From D towards DQG, one inequality at a time: triplet AsO⁻, (8e, 6o)

The bond length is set to 1.70 Å. H is the Coulomb Hamiltonian of 8 electrons in the 6 natural orbitals of a ³A₂ CASSCF/cc-pVTZ solution, with 17 inner orbitals (10 a₁, 1 a₂, 3 b₁, 3 b₂) kept full. This finite model is defined by its integrals in double precision, and its lower bounds say nothing about the continuum.

Orbitals (C2v labels; main atomic weights):
1 (b₁), 2 (b₂): π; O 2p 70%, As 4p 29%
3 (a₁): σ; O 2p 68%, As 4p 28%
4 (b₁), 5 (b₂): π*; As 4p 70%, O 2p 28%
6 (a₁): σ*; As 4p 52%, O 2p 21%, non-valence 12%

The determinant Φ with occupations |222110⟩ and unpaired spins up lies at −2309.0993 hartree. E is H's lowest triplet eigenvalue, in millihartree (mEh) from there, and −E will be called the correlation energy. Starting from the D lower bound, how much does each short violated inequality of type Q or G buy?

Energy bounds are rounded outwards (lower ones down, upper ones up). The gaps and percentages that follow come from the printed numbers.

⟨H⟩ is linear in the one- and two-electron density matrices (the moments), so its minimum under conditions that every state obeys is a lower bound, here certified in interval arithmetic. The minimizing moments are called the optimum. With annihilators a, occupations n = a†a and their total N, ⟨B†B⟩ ≥ 0 for any linear combination B of monomials aa (D), a†a† (Q) or a†a (G). With S_z = S = 1, the sum rules are ⟨X(N↑ − 5)⟩ = ⟨X(N↓ − 3)⟩ = ⟨XS₊⟩ = 0 for X = 1 or a†a.

Full CI (28 ³A₂ functions) gives a state Ψ with the leading weights |222110⟩ 0.948, |112220⟩ 0.018, |121211⟩ 0.011, |211121⟩ 0.011, |220112⟩ 0.0088, |111221⟩ 0.0015 and occupations 1.968, 1.968, 1.957, 1.031, 1.031, 0.045. Ψ proves E ≤ −60.622 and is numerically exact, so a lower bound's gap to that is its own slack. D gives E ≥ −3302.2, a gap of 5347% of the correlation energy, and DQG gives E ≥ −62.371 (2.9%, in 0.2 s). Each step below finds a few monomials that expose a violation in the last optimum, imposes the condition on all their combinations (a small block of its matrix), and minimizes again. Progress is given as a share of the way from D to DQG. Moments are uncertified, and those of the D optimum include the occupations 0.678, 0.678, 2.905, 1.322, 1.322, 1.095.

Step 1. The optimum violates Q on orbital 3 [σ]. For B = a†₃↑a†₃↓, B†B = (1−n₃↑)(1−n₃↓) = 1 − n₃↑ − n₃↓ + n₃↑n₃↓ has the mean 0.009 in Ψ, but −1.905 in that optimum. Then E ≥ −2949.9, up by 352.3, and 11% of the way.

Step 2. The optimum violates G on orbitals 2 [π] and 3 [σ]. For B = a†₃↑a₂↑, B†B = n₂↑(1−n₃↑) = n₂↑ − n₂↑n₃↑ has the mean 0.023 in Ψ, but −1.637 in that optimum. Then E ≥ −2949.9, with no visible gain.

Step 3. The optimum violates G on orbitals 1 [π] and 3 [σ]. For B = a†₃↑a₁↑, B†B = n₁↑(1−n₃↑) = n₁↑ − n₁↑n₃↑ has the mean 0.023 in Ψ, but −3.273 in that optimum. Then E ≥ −2894.0, up by 55.9, and 13% of the way.

Step 4. The optimum violates G on orbitals 3 [σ] and 4 [π*]. For B = a†₃↑a₄↑, B†B = (1−n₃↑)n₄↑ = n₄↑ − n₃↑n₄↑ has the mean 0.023 in Ψ, but −1.009 in that optimum. Then E ≥ −2893.6, up by 0.4, and 13% of the way.

Step 5. The optimum violates G on orbitals 3 [σ] and 5 [π*]. For B = a†₅↑a₃↑, B†B = n₃↑(1−n₅↑) = n₃↑ − n₃↑n₅↑ has the rounded mean 0.000 in Ψ, but −1.975 in that optimum. Then E ≥ −2887.8, up by 5.8, and 13% of the way.

Step 6. The optimum violates G on orbitals 1, 2 [π]. For B = a†₂↑a₁↑, B†B = n₁↑(1−n₂↑) = n₁↑ − n₁↑n₂↑ has the mean 0.001 in Ψ, but −1.534 in that optimum. Then E ≥ −2882.1, up by 5.7, and 13% of the way.

Step 7. The optimum violates G on orbitals 1 [π], 3 [σ] and 4 [π*]. Take B₁ = a†₁↑a₃↑ and B₂ = a†₄↑a₃↑.
rounded mean of | Ψ | after step 6
B₁†B₁ = (1−n₁↑)n₃↑ = n₃↑ − n₁↑n₃↑ | 0.001 | −0.084
B₂†B₂ = n₃↑(1−n₄↑) = n₃↑ − n₃↑n₄↑ | 0.000 | −0.224
B₁†B₂ = −n₃↑a†₄↑a₁↑ | 0.000 | 1.203
The last column's −0.224 for B₂ is already impossible, and the cross term makes it worse. For B = B₁ − B₂, ⟨B†B⟩ = −0.084 − 0.224 − 2×1.203 = −2.714, against 0.001 in Ψ. Then E ≥ −2861.3, up by 20.8, and 14% of the way.

Step 8. The optimum violates G on orbitals 2 [π] and 5 [π*]. For B = a†₂↑a₅↑, B†B = (1−n₂↑)n₅↑ = n₅↑ − n₂↑n₅↑ has the mean 0.001 in Ψ, but −2.408 in that optimum. Then E ≥ −2857.2, up by 4.1, and 14% of the way.

Step 9. The optimum violates G on orbitals 2 [π] and 4 [π*]. For B = a†₂↑a₄↑, B†B = (1−n₂↑)n₄↑ = n₄↑ − n₂↑n₄↑ has the mean 0.001 in Ψ, but −1.835 in that optimum. Then E ≥ −2841.7, up by 15.5, and 14% of the way.

Step 10. The optimum violates G on orbitals 1, 2 [π] and 4, 5 [π*]. Take B₁ = a†₂↑a₄↑ and B₂ = a†₅↑a₁↑.
rounded mean of | Ψ | after step 9
B₁†B₁ = (1−n₂↑)n₄↑ = n₄↑ − n₂↑n₄↑ | 0.001 | 0.000
B₂†B₂ = n₁↑(1−n₅↑) = n₁↑ − n₁↑n₅↑ | 0.000 | −0.274
B₁†B₂ = a†₄↑a₂↑a†₅↑a₁↑ = −a†₄↑a†₅↑a₂↑a₁↑ | 0.000 | −0.799
The last column's −0.274 for B₂ is already impossible, and the cross term makes it worse. For B = B₁ + B₂, ⟨B†B⟩ = 0.000 − 0.274 − 2×0.799 = −1.872, against 0.001 in Ψ. Then E ≥ −2834.3, up by 7.4, and 14% of the way.

Some later steps, taken in the same way:
step | type | the block's lowest eigenvalue | E ≥ | of the way | gap over −E
15 | G | −1.0 | −2684.8 | 19% | 4329%
20 | G | −0.78 | −2535.1 | 24% | 4082%
30 | G | −0.94 | −2190.9 | 34% | 3514%
40 | G | −0.80 | −1793.1 | 47% | 2858%

At step 10, withdrawing the block of step 1, 2, 3, 4, 5, 6, 7, 8, 9 or 10 would cost 96.3, 106.5, under 0.1, under 0.1, 51.8, 0.3, 47.8, 26.9, under 0.1 or 7.4 mEh. After step 40, the whole matrices still have an eigenvalue of −0.85 in Q and −3.2 in G.